Order of two Bloch levels at Γ in a tetragonal lattice with space group P4₂/nmc

A particle in the infinite continuum has H = −∇² + V, with

V = 0.4 C₁ − 0.5 C₂
C₁ = sin x sin z − sin y sin z
C₂ = sin x sin 2z + sin y sin 2z

The coordinates are the phases bᵢ·r of the cell's reciprocal basis, so ∇² = ∂x² + ∂y² + 0.25∂z², with energies in units of ħ²b₁²/2m. Reciprocal vectors G = (h, j, l) have integer entries, and |G|² = h² + j² + 0.25l².

At Bloch vector k = (0, 0, 0), sector A is even under (x, y, z) → (−x + π, y, z) and (x + π, y + π, −z), and odd under (y, x, z + π). Sector B is even under (−x + π, y, z), and odd under (−y + π, −x + π, z + π) and (x + π, y + π, −z). Bound their lowest levels, E_A and E_B, and Δ = E_B − E_A.

Bounds are rounded outwards (lower ones down, upper ones up). Percentages and bounds on Δ come from the printed numbers.

Term by term V ≥ −(0.4×2 + 0.5×2) = −1.8, and subdividing the cell proves V ≥ v = −1.01.

Sector A has symmetrized waves of kinetic energy 0.25, 1.25, 2, …, of which eleven are needed.

function | kinetic energy t | mean square
f₁ = cos z | 0.25 | 1/2
f₂ = sin x sin z + sin y sin z | 1.25 | 1/2
f₃ = sin x sin 2z − sin y sin 2z | 2 | 1/2
f₄ = sin x sin y cos z | 2.25 | 1/8
f₅ = cos 3z | 2.25 | 1/2
f₆ = sin x sin 3z + sin y sin 3z | 3.25 | 1/2
f₇ = cos 2x − cos 2y | 4 | 1
f₈ = cos 2x cos z + cos 2y cos z | 4.25 | 1/2
f₉ = sin x sin y cos 3z | 4.25 | 1/8
f₁₀ = cos 2x cos 2z − cos 2y cos 2z | 5 | 1/2
f₁₁ = cos 2x cos 3z + cos 2y cos 3z | 6.25 | 1/2

C₁f₁ = (1/2) f₃
C₂f₁ = (1/2) f₂ + (1/2) f₆
Vf₁ = −0.25 f₂ + 0.2 f₃ − 0.25 f₆
C₁f₂ = −(1/4) f₇ + (1/4) f₁₀
C₂f₂ = (1/2) f₁ + f₄ − (1/2) f₅ − (1/4) f₈ − f₉ + (1/4) f₁₁
Vf₂ = −0.25 f₁ − 0.5 f₄ + 0.25 f₅ − 0.1 f₇ + 0.125 f₈ + 0.5 f₉ + 0.1 f₁₀ − 0.125 f₁₁

So f₁ has energy θ = 0.25, and squared couplings (after normalization) w₂ = 0.25² = 0.0625, w₃ = 0.2² = 0.04 and w₆ = 0.25² = 0.0625. Orthogonal to f₁ and f₂, H ≥ t + v ≥ 2 − 1.01 = 0.99. So E = 0.111 is a lower bound if the Schur complement of H − E on f₁ and f₂ is nonnegative. Each other function lowers that by at most the product of its couplings over t + v − E, which leaves 1/2 × [[a, b], [b, c]], with
a = 0.139 − 0.04/0.879 − 0.0625/2.129 ≥ 0.0641
c = 1.139 − 0.125/1.129 − 0.02/2.879 − 0.078125/3.129 − 0.01/3.879 − 0.015625/5.129 ≥ 0.9907
b = −0.25
As a > 0 and ac ≥ b², E_A ≥ 0.111. From above, f₁ + u f₂ has energy (0.25 − 0.5 u + 1.25 u²)/(1 + u²), and u = 0.24 gives E_A ≤ 0.191.

Sector B starts at t = 0.25, 1, 1.25, …, of which eight are needed.

function | t | mean square
g₁ = sin z | 0.25 | 1/2
g₂ = sin x − sin y | 1 | 1
g₃ = sin x cos z + sin y cos z | 1.25 | 1/2
g₄ = sin x cos 2z − sin y cos 2z | 2 | 1/2
g₅ = sin x sin y sin z | 2.25 | 1/8
g₆ = sin x cos 3z + sin y cos 3z | 3.25 | 1/2
g₇ = cos 2x sin z + cos 2y sin z | 4.25 | 1/2
g₈ = cos 2x sin 2z − cos 2y sin 2z | 5 | 1/2

C₁g₁ = (1/2) g₂ − (1/2) g₄
C₂g₁ = (1/2) g₃ − (1/2) g₆
Vg₁ = 0.2 g₂ − 0.25 g₃ − 0.2 g₄ + 0.25 g₆
C₁g₂ = g₁ − 2 g₅ − (1/2) g₇
C₂g₂ = −(1/2) g₈
Vg₂ = 0.4 g₁ − 0.8 g₅ − 0.2 g₇ + 0.25 g₈

Here θ = 0.25, and w₂ = 0.2²×2 = 0.08, w₃ = 0.25² = 0.0625, w₄ = 0.2² = 0.04 and w₆ = 0.25² = 0.0625. Keeping g₁ and g₂, with E = −0.086 below 1.25 − 1.01:
a = 0.336 − 0.0625/0.326 − 0.04/1.076 − 0.0625/2.326 ≥ 0.0802
c = 2.172 − 0.16/1.326 − 0.04/3.326 − 0.0625/4.076 ≥ 2.0239
b = 0.4
As a > 0 and ac ≥ b², E_B ≥ −0.086. From above, g₁ + u g₂ has energy (0.25 + 0.8 u + 2 u²)/(1 + 2 u²), and u = −0.24 gives E_B ≤ 0.156.

So far −0.277 ≤ Δ ≤ 0.045, which leaves the order open. Now let P project on a sector's n functions of least kinetic energy, listed above or not. Ritz's upper bound ignores the rest. Schur's lower bound keeps the couplings to them, but lowers V to −1.01 among them. Aronszajn's lowers W = V + 1.01 ≥ 0 to WP(PWP)⁻¹PW, and also bounds the second level, which Temple's inequality needs.

sector | n | Ritz (upper) | Schur | Aronszajn | Temple | (upper − best lower)/splitting | time
A | 1 | 0.25 | −0.04 | 0.00 | −0.54 | 315% | 5 ms
A | 3 | 0.171 | 0.133 | 0.135 | 0.079 | 45% | 5 ms
A | 7 | 0.1463 | 0.1443 | 0.1444 | 0.1390 | 2.4% | 5 ms
A | 17 | 0.14490 | 0.14475 | 0.14475 | 0.14387 | 0.19% | 6 ms
A | 40 | 0.14476923 | 0.14476906 | 0.14476907 | 0.14476692 | 0.00020% | 8 ms
B | 1 | 0.25 | −0.26 | −0.17 | no bound | 529% | 4 ms
B | 3 | 0.106 | 0.037 | 0.043 | −0.044 | 79% | 4 ms
B | 7 | 0.0697 | 0.0640 | 0.0644 | 0.0478 | 6.7% | 5 ms
B | 16 | 0.06544 | 0.06530 | 0.06530 | 0.06433 | 0.18% | 5 ms
B | 37 | 0.06532177 | 0.06532151 | 0.06532152 | 0.06531809 | 0.00031% | 7 ms

Hence −0.07944771 ≤ Δ ≤ −0.07944730, and B is lower. Among all the levels at this k (uncertified), E_A is band 3 and E_B is band 2.

First-order perturbation theory gives Δ = 0, missing the splitting. Second order gives 0.25 − 0.0625/1 − 0.04/1.75 − 0.0625/3 ≈ 0.14381 for A, which is provably too low, by about 1.2% of |Δ|. For B it gives 0.25 − 0.08/0.75 − 0.0625/1 − 0.04/1.75 − 0.0625/3 ≈ 0.03714, which is provably too low, by about 35% of |Δ|.

Against E_A ≈ 0.144769, at n = 7 the Ritz value, 0.146294, is 0.001525 too high and the Schur bound, 0.144365, is 0.000404 too low. The omitted part of the state has mean kinetic energy 4.9 and mean potential −0.1 (uncertified), where the bound assumes −1.01. Giving every omitted function the least of their kinetic energies, 4.25, makes the Schur bound 0.143878, which multiplies its error by 2.2. Using the floor −1.8 instead makes the Schur bound 0.143793, which multiplies its error by 2.4.